Diffusion coefficient of a generalized exclusion process with up to 3 particles a site

Each site of an infinite chain holds 0 to 3 particles. Strings of adjacent sites change at these rates:
10 ⇌ 01: 2 both ways
11 ⇌ 02: 6 forward, 3 back
12 ⇌ 03: 1 both ways
20 ⇌ 11: 3 forward, 6 back
21 ⇌ 12: 4 both ways
22 ⇌ 13: 1 forward, 2 back
30 ⇌ 21: 1 both ways
31 ⇌ 22: 2 forward, 1 back
32 ⇌ 23: 2 both ways
In equilibrium the sites are independent, and 0, 1, 2, 3 have probabilities 27/44, 9/44, 3/22, 1/22. Particles are conserved, so there is no gap: if nothing else is conserved, hydrodynamics predicts that a wave of small wave number k relaxes at the rate Dk². Bound the Green–Kubo coefficient D.

Bounds are rounded outwards (lower ones down, upper ones up). Percentages come from the printed bounds, and the one after “at least” is rounded down.

The density is 27/44, and the particle number's variance per site is χ = 1515/1936. By the Varadhan–Spohn formula, Dχ is the infimum of ΣPc(d + δG)². The sum is over the forward moves, of probability P, rate c and particle displacement d, and δG is the change in any weighted count G of local patterns. G = 0 gives Dχ ≤ (243/1936)(2) + (81/1936)(6) + (27/968) + (81/968)(3) + (27/968)(4) + (9/484) + (27/968) + (9/968)(2) + (3/484)(2) = 939/968, so D ≤ 626/505.

Upper bounds. Let N count a pattern, with * for any site. Scaling one count optimally removes b²/A, where b = ΣPc·d·δG and A = ΣPc·δG². For G = N(23) − N(32), the flux Pc, in units of 1/117128, splits by (d, δG) as (1, −1): 1944, (1, 0): 106275, (1, 1): 4401, (1, 2): 999. The distinct gains from a pattern of up to 2 sites that contains no 0, alone or less its mirror image:
G | b | A | D ≤
N(12) | 405/10648 | 0.2704 | 1.233
N(13) | 567/42592 | 0.07188 | 1.237
N(23) | 405/21296 | 0.03585 | 1.227
N(12) − N(21) | 405/5324 | 0.5758 | 1.227
N(13) − N(31) | 567/21296 | 0.1256 | 1.233
N(23) − N(32) | 405/10648 | 0.08829 | 1.219
Together, N(23) − N(32), N(13) − N(31) and N(12) − N(21) have A = [[0.0882880,−0.0488696,54/1331], [−0.0488696,0.125632,−0.0447203], [54/1331,−0.0447203,0.575832]] and b = (405/10648, 567/21296, 405/5324). The weights −A⁻¹b = (−0.656, −0.512, −0.126) remove b·A⁻¹b, and give D ≤ 1.179.

Lower bounds. Take other reversible rates a, of either sign, on the same moves, such that forward minus backward rates in a window equal h(window less its last site) − h(window less its first). Then ΣPa·δG = 0 for every G, and Cauchy–Schwarz gives Dχ ≥ (ΣPad)²/Σ(Pa²/c).
With each rule padded to 2 sites, take a = 1 for 10→01, 4 for 11→02, 1 for 12→03, 2 for 20→11, 2 for 21→12, 1 for 30→21, −1 for 32→23, and otherwise 0. Then h = [1] + 2[2] + [3], where brackets test a pattern. So Dχ ≥ (1095/1936)²/(1443/3872), and D ≥ 1.096.

Optimizing over all patterns, or all such rates, within a window:
sites | independent choices of a | D ≥ | D ≤ | seconds
2 | 3 | 1.099 | 1.179 | <0.01
3 | 3 | 1.099 | 1.1726 | 0.2
4 | 24 | 1.1629 | 1.1718 | 1
5 | 78 | 1.1651 | – | 2

So 1.1651 ≤ D ≤ 1.1718, a width of 0.57% of the upper bound. The uncorrelated estimate G = 0 is too high by at least 5.7%. With the same rates at other densities (a on 4 sites, G on 3):
density | bound from G = 0 | D ≥ | D ≤
843/20468 | 1.859 | 1.857 | 1.858
123/830 | 1.627 | 1.614 | 1.616
11/6 | 1.025 | 0.8445 | 0.8720
201/76 | 1.356 | 1.282 | 1.292